Second-order bounds on the quadrupole moment Θ_zz of phosphine

Phosphine, PH₃, has three equal bonds from P, spaced evenly about the z axis at the polar angle ∠HPz, one of them in the yz plane. It has P–H = 1.43 Å and ∠HPz = 57°. Ĥ is the Coulomb Hamiltonian of 8 electrons (10 more are frozen) in 7 orbitals: 4a₁² 2e⁴ 5a₁² of Hartree–Fock (RHF) in cc-pVDZ, and the 3 virtual combinations closest to the STO-3G space. Its rounded integrals define a finite-basis problem, not the continuum one. Energies are in Eh, with totals counted from E(RHF) = −342.470 Eh. The Fock levels are 4a₁ −0.853 (63% on P), 2e −0.515 (59% on H), 5a₁ −0.387 (86% on P), 3e 0.392 (59% on P) and 6a₁ 0.528 (51% on P). Percentages are uncertified weights of orbitals on sets of like atoms and, below, of vectors in excitations i → a of the RHF determinant (only the largest are listed).

ψ is the lowest of 260 ¹A′ states (in Cs), and A is the quadrupole moment Θ_zz, ½Σq(3z² − r²) over all charges q, about the centre of nuclear charge (in ea₀²). Operators are projected on these states. Enclose ⟨A⟩ in ψ with a width quadratic in the error of the trial states φ: the normalized Møller–Plesset wavefunctions through a given order. A sharp floor under the second level may be used. Bounds are rounded outwards. Widths are taken from the printed bounds; other table entries, intermediate steps and diagnostics use unrounded values.

As exceptions, shares of the width and ratios quoted in the text come from the printed numbers. The bound s on the sine of φ's angle to ψ is rounded up.

The one-electron matrix of A has the rounded eigenvalues −2.5, 0.06, 0.62 (×2), 1.08, 1.36 (×2), and the nuclei and frozen electrons add −2.89. Filling the unrounded ones from either end with 4 pairs gives A₋ = −5.4 ≤ A ≤ A₊ = 6. The second ¹A′ level (88% 5a₁ → 3e), rounded down, is β = 0.426. A verified Cholesky factorization of Ĥ − β plus a rank-one term proves that only ψ lies below it (this step needs the whole matrix, and is not timed below). Let E and a be the means in φ, r = (Ĥ − E)φ, σ = ‖r‖ and f = (A − a)φ. By Temple and Eckart, the sine of φ's angle to ψ is at most s = σ/√(σ² + (β − E)²).

For x ⊥ φ, subtracting [Ĥ, |x⟩⟨φ| − |φ⟩⟨x|] from A leaves ⟨A⟩ unchanged since ψ is an eigenstate (the hypervirial theorem). In φ, the mean becomes a′ = a − 2⟨r, x⟩ and the spread ρ = ‖f − Kx‖, where K is Ĥ − E projected off φ. Splitting ψ along and across φ then puts ⟨A⟩ between a′ ∓ 2sρ + s²(A∓ − a′ ∓ 2σ‖x‖), and solving Kx ≈ f removes the term linear in s.

Order 3 has E = −0.0472 and σ = 0.01617, so s = 0.01617/√(0.01617² + 0.4732²) ≈ 0.0342. It has a = −1.6228, ‖f‖ = 1.358 and ⟨r, f⟩ = −0.00117. On f, K has mean 0.72738 and root mean square 0.75992, so the best multiple is x = (0.72738/0.75992²) f = 1.26 f, with ρ = 1.358×√(1 − (0.72738/0.75992)²) ≈ 0.393. With x minimizing ρ among m vectors f, Kf, …:
m | ms | ρ | ‖x‖ | a′ | 2sρ | lower | upper
0 | – | 1.36 | 0 | −1.6228 | 0.0928 | −1.72 | −1.52
1 | 1 | 0.393 | 1.71 | −1.6198 | 0.0269 | −1.652 | −1.583
2 | 4 | 0.123 | 1.99 | −1.6185 | 0.00842 | −1.632 | −1.601
4 | 7 | 0.0243 | 2.04 | −1.6177 | 0.00166 | −1.624 | −1.607
8 | 11 | 0.000856 | 2.04 | −1.6176 | 5.85×10⁻⁵ | −1.623 | −1.608
16 | 15 | 2.13×10⁻⁷ | 2.04 | −1.6176 | 1.45×10⁻⁸ | −1.623 | −1.608

At m = 8 the bounds are −1.6176 − 5.85×10⁻⁵ − 0.00117×(3.78 + 0.066) and −1.6176 + 5.85×10⁻⁵ + 0.00117×(7.62 + 0.066). The two terms in ρ are then 0.78% of the width, against 93% at m = 0. The last x is 82% 5a₁ → 6a₁, 4.7% 4a₁ → 6a₁ and 4.5% 5a₁² → 3e², and its largest contributions to a′ − a are 0.0040 (5a₁ → 6a₁), 0.0017 (2e 5a₁ → 3e 6a₁) and −0.0014 (2e² → 3e²).

Diagonalization gives −1.61749, from which these errors are counted. Each row uses the first m within 15% of its best width, and the last column divides its width by 0.0255, the distance from RHF's −1.6430 to the uncertified true −1.6175 (A₋ or A₊ marks a bound no better than that):
φ | dimension | σ | s | error of a | of the last a′ | width at m = 0 | m used | lower | upper | relative width
RHF | 1 | 0.250 | 0.507 | −0.026 | −0.014 | 5.8 | 2 | −3.1 | 0.9 | 160
order 1 | 51 | 0.0886 | 0.187 | −0.018 | −0.0019 | 1.5 | 4 | −1.78 | −1.33 | 18
order 2 | 222 | 0.0370 | 0.0781 | −0.010 | −0.00037 | 0.50 | 4 | −1.647 | −1.566 | 3.2
order 3 | 260 | 0.0162 | 0.0342 | −0.0053 | −7.9×10⁻⁵ | 0.20 | 8 | −1.623 | −1.608 | 0.59
order 4 | 260 | 0.00713 | 0.0151 | −0.0026 | −1.6×10⁻⁵ | 0.085 | 8 | −1.6184 | −1.6157 | 0.11
order 6 | 260 | 0.00137 | 0.00290 | −0.00053 | −5.5×10⁻⁷ | 0.016 | 8 | −1.61753 | −1.61741 | 0.0047

From order 1 to order 6, s falls 64-fold, the plain width 94-fold and the corrected one 3800-fold. The RHF value, −1.643017, is first excluded by order 3, and order 6 proves that correlation in this space raises ⟨A⟩ by 0.02548 to 0.02561 ea₀². ⟨A⟩ is negative, as order 1 is the first to prove. Of the uncertified shift, 0.0255, changes of occupation (chiefly 4a₁ −0.010, 2e −0.049, 5a₁ −0.015, 3e +0.053 and 6a₁ +0.021) supply 0.0156. The other 0.0099 is off-diagonal, A_pq times the density matrix, with its largest terms from 5a₁–6a₁ (2×0.830×0.0127 ≈ 0.021), 4a₁–6a₁ (2×0.413×(−0.00628) ≈ −0.0052) and 2e–3e (4×0.209×(−0.00508) ≈ −0.0042).

Changing P–H from 1.43 Å, with new orbitals, order 6 gives:
P–H | RHF | range | s | m | ρ | a′ | lower | upper
1.20 Å | −1.791 | [−4.81, 5.14] | 0.0012 | 8 | 0.00033 | −1.775621 | −1.775627 | −1.775611
1.70 Å | −1.276 | [−6.2, 7.2] | 0.0080 | 8 | 0.0012 | −1.22271 | −1.22305 | −1.22216
1.90 Å | −0.927 | [−6.9, 8.2] | 0.016 | 8 | 0.0020 | −0.8470 | −0.8486 | −0.8447
2.30 Å | −0.229 | [−8.9, 10.7] | 0.050 | 8 | 0.0060 | −0.130 | −0.153 | −0.102

So ⟨A⟩ rises at each step from 1.20 Å to 2.30 Å.